One electron on the bare nuclei of C₄H₄O₂ (SMILES C=C=COC=O)

The 10 nuclei of C₄H₄O₂ are fixed by this idealized Z-matrix, in bohr and degrees:
C1
C2 C1 2.45
C3 C2 2.45 C1 180
O4 C3 2.6 C2 117
C5 O4 2.6 C3 115 C2 180
O6 C5 2.3 O4 128 C3 0
H7 C1 2.05 C2 121 O4 90
H8 C1 2.05 C2 121 H7 180
H9 C3 2.05 C2 125 O4 180
H10 C5 2.1 O4 108 C3 180
One nonrelativistic electron in ℝ³ has H = −½Δ − Σ Zᵢ/rᵢ in atomic units. We enclose the deepest levels of this ion, C₄H₄O₂⁴³⁺.

Bounds are rounded outwards (lower ones down, upper ones up). Percentages come from the printed numbers.

Near a nucleus Z, the other 9 attract by Φ + U₁ + U₂ + …, where the multipole Uₗ has the angular mean square (Mₗrˡ)²/(2l+1), so M₁ is the field. Its 1s level should be near e = −Z²/2 − Φ. Distances are shown rounded, but all sums use them unrounded.
C1: Φ = 6/2.45 + 6/4.9 + 8/6.51 + 6/8.96 + 8/10.0 + 2×1/2.05 + 1/6.30 + 1/10.3 ≈ 7.601, so e ≈ −25.601. The fields, 1.0 from C2, 0.25 from C3, 0.24 from H7, 0.24 from H8 and 5 more, combine to M₁ = 1.37; M₂ = 0.500 and M₃ = 0.246.
C2: Φ = 2×6/2.45 + 8/4.31 + 6/6.61 + 8/7.59 + 2×1/3.92 + 1/3.996 + 1/8.12 ≈ 9.600, so e ≈ −27.600. The fields, 1.0 from C1, 1.0 from C3, 0.43 from O4, 0.14 from O6 and 5 more, combine to M₁ = 0.643; M₂ = 0.948 and M₃ = 0.026.
C3: Φ = 6/4.9 + 6/2.45 + 8/2.6 + 6/4.39 + 8/5.14 + 2×1/6.21 + 1/2.05 + 1/6.15 ≈ 10.646, so e ≈ −28.646. The fields, 1.2 from O4, 1.0 from C2, 0.31 from C5, 0.30 from O6 and 5 more, combine to M₁ = 1.06; M₂ = 0.689 and M₃ = 0.322.
O4: Φ = 6/6.51 + 6/4.31 + 2×6/2.6 + 8/4.41 + 2×1/7.71 + 1/3.996 + 1/3.81 ≈ 9.518, so e ≈ −41.518. The fields, 0.89 from C3, 0.89 from C5, 0.41 from O6, 0.32 from C2 and 5 more, combine to M₁ = 1.35; M₂ = 0.556 and M₃ = 0.233.
C5: Φ = 6/8.96 + 6/6.61 + 6/4.39 + 8/2.6 + 8/2.3 + 2×1/10.1 + 1/4.69 + 1/2.1 ≈ 10.387, so e ≈ −28.387. The fields, 1.5 from O6, 1.2 from O4, 0.31 from C3, 0.23 from H10 and 5 more, combine to M₁ = 1.43; M₂ = 0.817 and M₃ = 0.415.
O6: Φ = 6/10.0 + 6/7.59 + 6/5.14 + 8/4.41 + 6/2.3 + 2×1/11.2 + 1/4.45 + 1/3.89 ≈ 7.639, so e ≈ −39.639. The fields, 1.1 from C5, 0.41 from O4, 0.23 from C3, 0.10 from C2 and 5 more, combine to M₁ = 1.87; M₂ = 0.573 and M₃ = 0.221.

Cutting space into disjoint balls and their exterior, with Neumann conditions, lowers every level. For a nucleus alone in a ball of radius d, the slopes of hydrogen's regular s and p solutions at Zd give floors, in units of Z²: O (d = 0.7) has its first two levels above −0.503×64 and −0.181×64; C (d = 0.9) has its first two levels above −0.504×36 and −0.183×36; H (d = 0.6) has no level under −2.557. In O4's ball the others attract by at most Σ Z/(distance − 0.7) ≈ 6/5.81 + 6/3.61 + 2×6/1.9 + 8/3.71 + 2×1/7.01 + 1/3.30 + 1/3.11, which rounds up to 12.1. The exterior's potential is harmonic, so it is lowest on some ball's surface. For each ball, here are that attraction, the floors under its first two levels, and the floor under the potential on its surface.
ball | others | first | second | surface
C1 | 10.5 | −28.7 | −17.1 | −17.2
C2 | 13.5 | −31.7 | −20.1 | −20.2
C3 | 15.2 | −33.4 | −21.8 | −21.9
O4 | 12.1 | −44.3 | −23.7 | −23.6
C5 | 15.3 | −33.5 | −21.9 | −22.0
O6 | 9.6 | −41.8 | −21.2 | −21.1
H9 (the worst H) | 13.4 | −16.0 | – | −15.1
So at most 6 levels lie under ρ = −23.7, set by O4's second level, and the ground energy is at least −44.3, against −968 for the united atom.

With that count, Temple's lower bound lies about σ²/(−23.7 − e) under the energy of a trial function with variance σ². A plain 1s has σ² ≈ M₁²/Z² + 9M₂²/2Z⁴ + 45M₃²/Z⁶. The factor 1 + Σ Uₗ(1/(lZ²) + r/((l+1)Z)), over l ≤ L, cancels those multipoles and gains about 9M₁²/4Z⁴ + 15M₂²/2Z⁶ + 525M₃²/8Z⁸.
C1: σ² ≈ 1.37²/36 + 0.500²/288 + 0.246²/1037 ≈ 0.053, and with every remainder bounded it is at most 0.054, costing 0.054/1.90 = 0.028. Polarizing gains 0.0033 + 4.0×10⁻⁵ + 2.4×10⁻⁶, and leaves σ² ≤ 0.0015, 0.00022, 0.00013 for L = 1, 2, 3.
C2: σ² ≈ 0.643²/36 + 0.948²/288 + 0.026²/1037 ≈ 0.015, and with every remainder bounded it is at most 0.015, costing 0.015/3.90 = 0.0038. Polarizing gains 0.00072 + 0.00014 + 2.6×10⁻⁸, and leaves σ² ≤ 0.0034, 4.1×10⁻⁵, 3.9×10⁻⁵ for L = 1, 2, 3.
C3: σ² ≈ 1.06²/36 + 0.689²/288 + 0.322²/1037 ≈ 0.033, and with every remainder bounded it is at most 0.034, costing 0.034/4.95 = 0.0069. Polarizing gains 0.0020 + 7.6×10⁻⁵ + 4.1×10⁻⁶, and leaves σ² ≤ 0.0020, 0.00020, 6.0×10⁻⁵ for L = 1, 2, 3.
O4: σ² ≈ 1.35²/64 + 0.556²/910 + 0.233²/5825 ≈ 0.029, and with every remainder bounded it is at most 0.030, costing 0.030/17.8 = 0.0017. Polarizing gains 0.0010 + 8.8×10⁻⁶ + 2.1×10⁻⁷, and leaves σ² ≤ 0.00036, 2.0×10⁻⁵, 8.1×10⁻⁶ for L = 1, 2, 3.
C5: σ² ≈ 1.43²/36 + 0.817²/288 + 0.415²/1037 ≈ 0.059, and with every remainder bounded it is at most 0.061, costing 0.061/4.69 = 0.013. Polarizing gains 0.0036 + 0.00011 + 6.7×10⁻⁶, and leaves σ² ≤ 0.0028, 0.00041, 0.00017 for L = 1, 2, 3.
O6: σ² ≈ 1.87²/64 + 0.573²/910 + 0.221²/5825 ≈ 0.055, and with every remainder bounded it is at most 0.055, costing 0.055/15.9 = 0.0035. Polarizing gains 0.0019 + 9.4×10⁻⁶ + 1.9×10⁻⁷, and leaves σ² ≤ 0.00053, 4.3×10⁻⁵, 3.1×10⁻⁵ for L = 1, 2, 3.

Lehmann's method treats the 6 functions together: if (H−λ)(H−ρ) is negative on the span of m of them, m levels lie between λ and ρ. Terms between sites are bounded by Cauchy–Schwarz. This and Ritz's upper bounds take 0.7 s of interval arithmetic. The table has each level's enclosure without polarization, its widths before rounding as L grows, and the best enclosure.
level | near | L=0 | widths at L=1, 2, 3 | best | width/Φ
1 | O4 | [−41.5201, −41.5184] | 2×10⁻⁵, 1×10⁻⁶, 4×10⁻⁷ | [−41.5194462, −41.5194457] | 5×10⁻⁶%
2 | O6 | [−39.6427, −39.6392] | 3×10⁻⁵, 2×10⁻⁶, 2×10⁻⁶ | [−39.641157, −39.641154] | 4×10⁻⁵%
3 | C3 | [−28.6530, −28.6462] | 0.0004, 4×10⁻⁵, 1×10⁻⁵ | [−28.64826, −28.64824] | 0.0002%
4 | C5 | [−28.400, −28.386] | 0.0006, 9×10⁻⁵, 3×10⁻⁵ | [−28.39028, −28.39024] | 0.0004%
5 | C2 | [−27.6041, −27.6002] | 0.0009, 1×10⁻⁵, 1×10⁻⁵ | [−27.60112, −27.60110] | 0.0002%
6 | C1 | [−25.630, −25.601] | 0.0008, 0.0001, 6×10⁻⁵ | [−25.60445, −25.60438] | 0.0009%

The O levels spread over at least 1.87, from O4 up to O6. The C levels spread over at least 3.04, from C3 up to C1. To more digits C5's e is in [−28.3865635, −28.3865634], so level 4 lies between 0.00367 and 0.00372 below it. The balls' −44.3 was 6.7% too low.